Testing six moments of two qubits

X, Y, Z are Pauli matrices. Does any state have these means?
  (a) ⟨X₁⟩ = 0.8, ⟨X₂⟩ = 0.8, ⟨Z₁⟩ = 0, ⟨Z₂⟩ = 0, ⟨X₁X₂⟩ = 1, ⟨Y₁Y₂⟩ = −0.6
  (b) ⟨X₁⟩ = 0, ⟨X₂⟩ = 0.5, ⟨Z₁⟩ = 0.7, ⟨Z₂⟩ = 0.1, ⟨X₁X₂⟩ = 0, ⟨Y₁Y₂⟩ = −0.8
  (c) ⟨X₁⟩ = 0.3, ⟨X₂⟩ = 0, ⟨Z₁⟩ = −0.2, ⟨Z₂⟩ = −0.1, ⟨X₁X₂⟩ = 1, ⟨Y₁Y₂⟩ = 0.1
  (d) ⟨X₁⟩ = 0, ⟨X₂⟩ = 0.6, ⟨Z₁⟩ = 0.6, ⟨Z₂⟩ = 0.2, ⟨X₁X₂⟩ = 0, ⟨Y₁Y₂⟩ = 0.8

(a) For A = x₁·Z₁ + x₂·X₁X₂ + x₃·Z₁X₂ + x₄·iY₁X₂ + x₅·Z₁Z₂ with real x, every state has ⟨A†A⟩ = xᵀMx ≥ 0. Here Mᵢⱼ is the real part of ⟨Oᵢ†Oⱼ⟩, for the operators O in A:
  M₁₁ = 1; M₁₂ = 0; M₁₃ = ⟨X₂⟩; M₁₄ = ⟨X₁X₂⟩; M₁₅ = ⟨Z₂⟩
  M₂₂ = 1; M₂₃ = 0; M₂₄ = −⟨Z₁⟩; M₂₅ = −⟨Y₁Y₂⟩
  M₃₃ = 1; M₃₄ = ⟨X₁⟩; M₃₅ = 0
  M₄₄ = 1; M₄₅ = 0
  M₅₅ = 1
With the given numbers, M = [[1, 0, 0.8, 1, 0], [0, 1, 0, 0, 0.6], [0.8, 0, 1, 0.8, 0], [1, 0, 0.8, 1, 0], [0, 0.6, 0, 0, 1]]. No principal 2 × 2 minor is negative. Completing squares,
  5xᵀMx = (1/5)(5x₂ + 3x₅)² + (16/5)x₅² + (1/5)(5x₁ + 4x₃ + 5x₄)² + (9/5)x₃².

No square has a negative coefficient, which proves nothing by itself. But the means are those of 2|↑↑⟩ + |↑↓⟩ + |↓↑⟩ + 2|↓↓⟩ (with Z = 1 on ↑), of squared norm 10.

(b) With the given numbers, M = [[1, 0, 0.5, 0, 0.1], [0, 1, 0, −0.7, 0.8], [0.5, 0, 1, 0, 0], [0, −0.7, 0, 1, 0], [0.1, 0.8, 0, 0, 1]]. Completing squares,
  10xᵀMx = (5/2)(x₁ + 2x₃)² + (1/10)(−7x₂ + 10x₄)² + (1/30)(15x₁ + 2x₅)² + (4/555)(30x₂ + 37x₅)² − (513/370)x₂².

The squared forms are independent, so a negative coefficient makes xᵀMx negative for some x, and no state has these means. For example, A = 2X₁X₂ + iY₁X₂ − 2Z₁Z₂ demands 9 − 4⟨Z₁⟩ + 8⟨Y₁Y₂⟩ ≥ 0, but 9 − 4·0.7 + 8·(−0.8) = −0.2.

(c) With the given numbers, M = [[1, 0, 0, 1, −0.1], [0, 1, 0, 0.2, −0.1], [0, 0, 1, 0.3, 0], [1, 0.2, 0.3, 1, 0], [−0.1, −0.1, 0, 0, 1]]. Completing squares,
  10xᵀMx = (1/10)(10x₃ + 3x₄)² + (1/10)(10x₁ + 10x₄ − x₅)² + (1/10)(10x₂ + 2x₄ − x₅)² + (1/245)(6x₄ + 49x₅)² − (709/490)x₄².

No state has these means: A = 2Z₁ + Z₁X₂ − 2iY₁X₂ demands 9 + 4⟨X₂⟩ − 8⟨X₁X₂⟩ − 4⟨X₁⟩ ≥ 0, but 9 − 8 − 4·0.3 = −0.2.

(d) With the given numbers, M = [[1, 0, 0.6, 0, 0.2], [0, 1, 0, −0.6, −0.8], [0.6, 0, 1, 0, 0], [0, −0.6, 0, 1, 0], [0.2, −0.8, 0, 0, 1]]. Completing squares,
  5xᵀMx = (1/5)(3x₁ + 5x₃)² + (1/5)(−3x₂ + 5x₄)² + (1/5)(4x₂ − 5x₅)² + (1/80)(16x₁ + 5x₅)² − (5/16)x₅².

No state has these means: A = Z₁ − 4X₁X₂ − Z₁X₂ − 2iY₁X₂ − 3Z₁Z₂ demands 31 − 2⟨X₂⟩ − 4⟨X₁X₂⟩ − 6⟨Z₂⟩ − 16⟨Z₁⟩ − 24⟨Y₁Y₂⟩ + 4⟨X₁⟩ ≥ 0, but 31 − 2·0.6 − 6·0.2 − 16·0.6 − 24·0.8 = −0.2.